Delsarte–Yudin bounds for 51 axes on ℝP² with the Riesz repulsion 1/√r

N = 51 undirected axes in ℝ³ act as classical particles. Two at an angle θ have the distance r = sin θ. The energy E sums 1/√r over all 1275 pairs, and E₀ is its minimum.

Bounds are rounded outwards (lower ones down, upper ones up). Gaps come from the printed bounds, and shares of the gap are rounded so that they add up.

With t = cos²θ, a pair has f(t) = 1/(1 − t)^(1/4). The zonal polynomials of ℝP² are P₁ = (3t − 1)/2, P₂ = (35t² − 30t + 3)/8, P₃ = (231t³ − 315t² + 105t − 5)/16, P₄ = (6435t⁴ − 12012t³ + 6930t² − 1260t + 35)/128, P₅ = (46189t⁵ − 109395t⁴ + 90090t³ − 30030t² + 3465t − 63)/256, P₆ = (676039t⁶ − 1939938t⁵ + 2078505t⁴ − 1021020t³ + 225225t² − 18018t + 231)/1024, … By the addition theorem, each structure factor S_k = 1 + (2/51) Σ_pairs P_k(t) is a sum of squares. For h = Σ c_k P_k,
E = 1300.5 c₀ − 25.5 h(1) + Σ_pairs (f − h) + 25.5 Σ_(k≥1) c_k S_k,
so E₀ ≥ 1300.5 c₀ − 25.5 h(1) if h ≤ f and c₁, c₂, … ≥ 0.

Where should h touch f? The uniform moments are ⟨t^j⟩ = 1/3, 1/5, 1/7, 1/9, 1/11, 1/13, 1/15, 1/17, 1/19, … If S₁ to S_m vanished, a particle's 50 partners would have Σ t^j = 51⟨t^j⟩ − 1 = 16, 46/5, 44/7, 14/3, 40/11, 38/13, 12/5, 2, 32/19, … up to j = m. Rule m, the Gauss or Radau quadrature for these sums, puts w partners at each root t of a polynomial. As f's derivatives are nonnegative, its Hermite interpolant there is an h ≤ f. Each has c_k ≥ 0, and proves E₀ ≥ 25.5 Σ w f. The last column is the rule's own 1 + Σ w P_(m+1)(t), which no real configuration can make negative. All entries are calculated from the unrounded t and w.
m | polynomial | t (w) | f(t) | lower bound | S_(m+1)
1 | 25t − 8 | 8/25 (50) | 1.101 | 1404.0 | −18
2 | t(40t − 23) | 0 (22.17), 23/40 (27.83) | 1.000, 1.239 | 1444.2 | −14
3 | 525t² − 430t + 41 | 0.110 (32.48), 0.709 (17.52) | 1.030, 1.361 | 1461.0 | −12
4 | t(861t² − 910t + 185) | 0 (14.11), 0.275 (23.78), 0.782 (12.1) | 1.000, 1.084, 1.464 | 1468.85 | −9.9
5 | 1386t³ − 1785t² + 560t − 25 | 0.053 (23.1), 0.410 (17.89), 0.824 (9.01) | 1.014, 1.141, 1.544 | 1472.62 | −7.9
6 | t(2145t³ − 3234t² + 1365t − 140) | 0 (10.21), 0.151 (18.7), 0.508 (13.87), 0.848 (7.21) | 1.000, 1.042, 1.194, 1.602 | 1474.350 | −5.8
7 | 49335t⁴ − 84084t³ + 43890t² − 7140t + 175 | 0.030 (17.36), 0.244 (15.17), 0.570 (11.21), 0.860 (6.26) | 1.008, 1.073, 1.235, 1.635 | 1475.008 | −2.8
8 | t(60775t⁴ − 111540t³ + 66066t² − 13860t + 735) | 0 (7.22), 0.079 (14.1), 0.298 (12.74), 0.595 (9.97), 0.863 (5.97) | 1.000, 1.021, 1.093, 1.253, 1.645 | 1475.147 | 2.7
At m = 9, 46189t⁵ − 72930t⁴ + 30030t³ − 1155t + 42 has a root outside (0, 1). Rule 8 has S₁₀ = 9.3, S₁₁ = −5.7, S₁₂ = 1.1, S₁₃ = 0.13, S₁₄ = 0.65.

For an explicit h of degree 5, round the nodes to 0.05, 0.05, 0.4, 0.4, 0.8, 0.8 (doubled where h is tangent). Calculated unrounded and shown to 5 decimals, f's divided differences are
order 0: 1.01291, 1.01291, 1.13622, 1.13622, 1.49535, 1.49535
order 1: 0.26655, 0.35232, 0.47342, 0.89782, 1.86919
order 2: 0.24506, 0.346, 1.061, 2.42841
order 3: 0.28841, 0.95333, 3.41852
order 4: 0.88655, 3.28693
order 5: 3.2005
h = 1.01291 + 0.26655(t − 0.05) + 0.24506(t − 0.05)² + 0.28841(t − 0.05)²(t − 0.4) + 0.88655(t − 0.05)²(t − 0.4)² + 3.2005(t − 0.05)²(t − 0.4)²(t − 0.8)
= 0.99923 + 0.28572t − 0.36267t² + 2.57099t³ − 4.55429t⁴ + 3.2005t⁵
= 1.17414 + 0.48646 P₁ + 0.26403 P₂ + 0.13692 P₃ + 0.06019 P₄ + 0.01774 P₅.
Here f − h = (t − 0.05)²(t − 0.4)²(t − 0.8)² f⁽⁶⁾(ξ)/720 ≥ 0, h(1) = 2.13948 and E₀ ≥ 1472.4.

Rule 8 violates S₁₁ ≥ 0. Linear programs go further, with h ≤ f proved in interval arithmetic.
degree | k > 8 held at S_k ≈ 0 | nearest shells t (w) with w ≥ 0.01, uncertified | lower bound | next S_k ≤ −0.002 (k ≤ 26) | seconds
11 | 11 | 0.314 (11.62), 0.599 (9.71), 0.864 (5.94) | 1475.158 | S₁₂ = −5.3 | 0.07
12 | 11, 12 | 0.361 (8.01), 0.606 (9.14), 0.864 (5.89) | 1475.173 | S₁₃ = −4.6 | 0.07
13 | 11, 12, 13 | 0.446 (4.99), 0.618 (7.94), 0.865 (5.83) | 1475.187 | S₁₄ = −3.6 | 0.08
14 | 11, 12, 13, 14 | 0.511 (5.51), 0.636 (5.98), 0.865 (5.78) | 1475.197 | S₁₅ = −2.1 | 0.08
26 | 11, 12, 13, 14, 15, 18, 21, 22, 23, 24 | 0.542 (6.4), 0.651 (4.43), 0.865 (5.74) | 1475.202 | – | 0.1

The best of 1000 numerical descents has, numerically, the point group D5d, 9 kinds of site and the Delaunay coordinations 5 (×6), 6 (×45), with t from 1×10⁻⁵ to 0.884. Its verified energy gives 1475.202 ≤ E₀ ≤ 1475.303. Random positions average 1527.63, so the correlation energy (the amount that the upper bound saves) is 52.33. Relative to the correlation energy, the gap is 136% at degree 1, 59% at 2, 27% at 3, 12% at 4, 5.1% at 5, 1.8% at 6, 0.56% at 7, 0.30% at 8, 0.28% at 11, 0.25% at 12, 0.22% at 13, 0.20% at 14 and 0.19% at 26.

Of the remaining gap of 0.101, Σ (f − h) supplies 48.9% (all shares are uncertified, and from unrounded values). Here the trial's pairs are assigned to the relaxed optimum's nearest shell in t, for the first 7 of 10:
r | partners, relaxed | partners, trial | share of gap
0.367 | 5.74 | 5.88 | 46.6%
0.591 | 4.43 | 4.31 | 1.6%
0.677 | 6.40 | 6.86 | 0.6%
0.821 | 7.10 | 4.51 | 0.1%
0.877 | 3.51 | 5.69 | under 0.1%
0.903 | 4.39 | 4.9 | under 0.1%
0.960 | 6.45 | 4.31 | under 0.1%
The S_k supply 51.1%, with 16.6% from those that the next table leaves out. Forbidding P_k at degree 26 adds the last column to the relative gap. A 0 means zero within the solvers' tolerance.
k | c_k | relaxed S_k | trial S_k | share of gap | loss
1 | 0.522 | 0 | 1.5×10⁻⁵ | 0.2% | 333%
2 | 0.317 | 0 | 5.2×10⁻⁵ | 0.4% | 116%
5 | 0.0646 | 0 | 0.0053 | 8.7% | 9.7%
6 | 0.0310 | 0 | 0.0012 | 1.0% | 3.9%
7 | 0.0119 | 0 | 0.019 | 5.7% | 1.4%
8 | 0.00287 | 0 | 0.13 | 9.8% | 0.27%
9 | 0 | 4.7 | 5.1 | 0% | 0
10 | 0 | 3.4 | 2.1 | 0% | 0
11 | 0.000661 | 0 | 0.52 | 8.7% | 0.065%

No slack term can exceed the gap, so a ground state has every r ≥ 0.21 (by interval bounds on the last f − h; the trial's least is 0.340) and S₁ ≤ 0.101/(25.5c₁) ≤ 0.0076.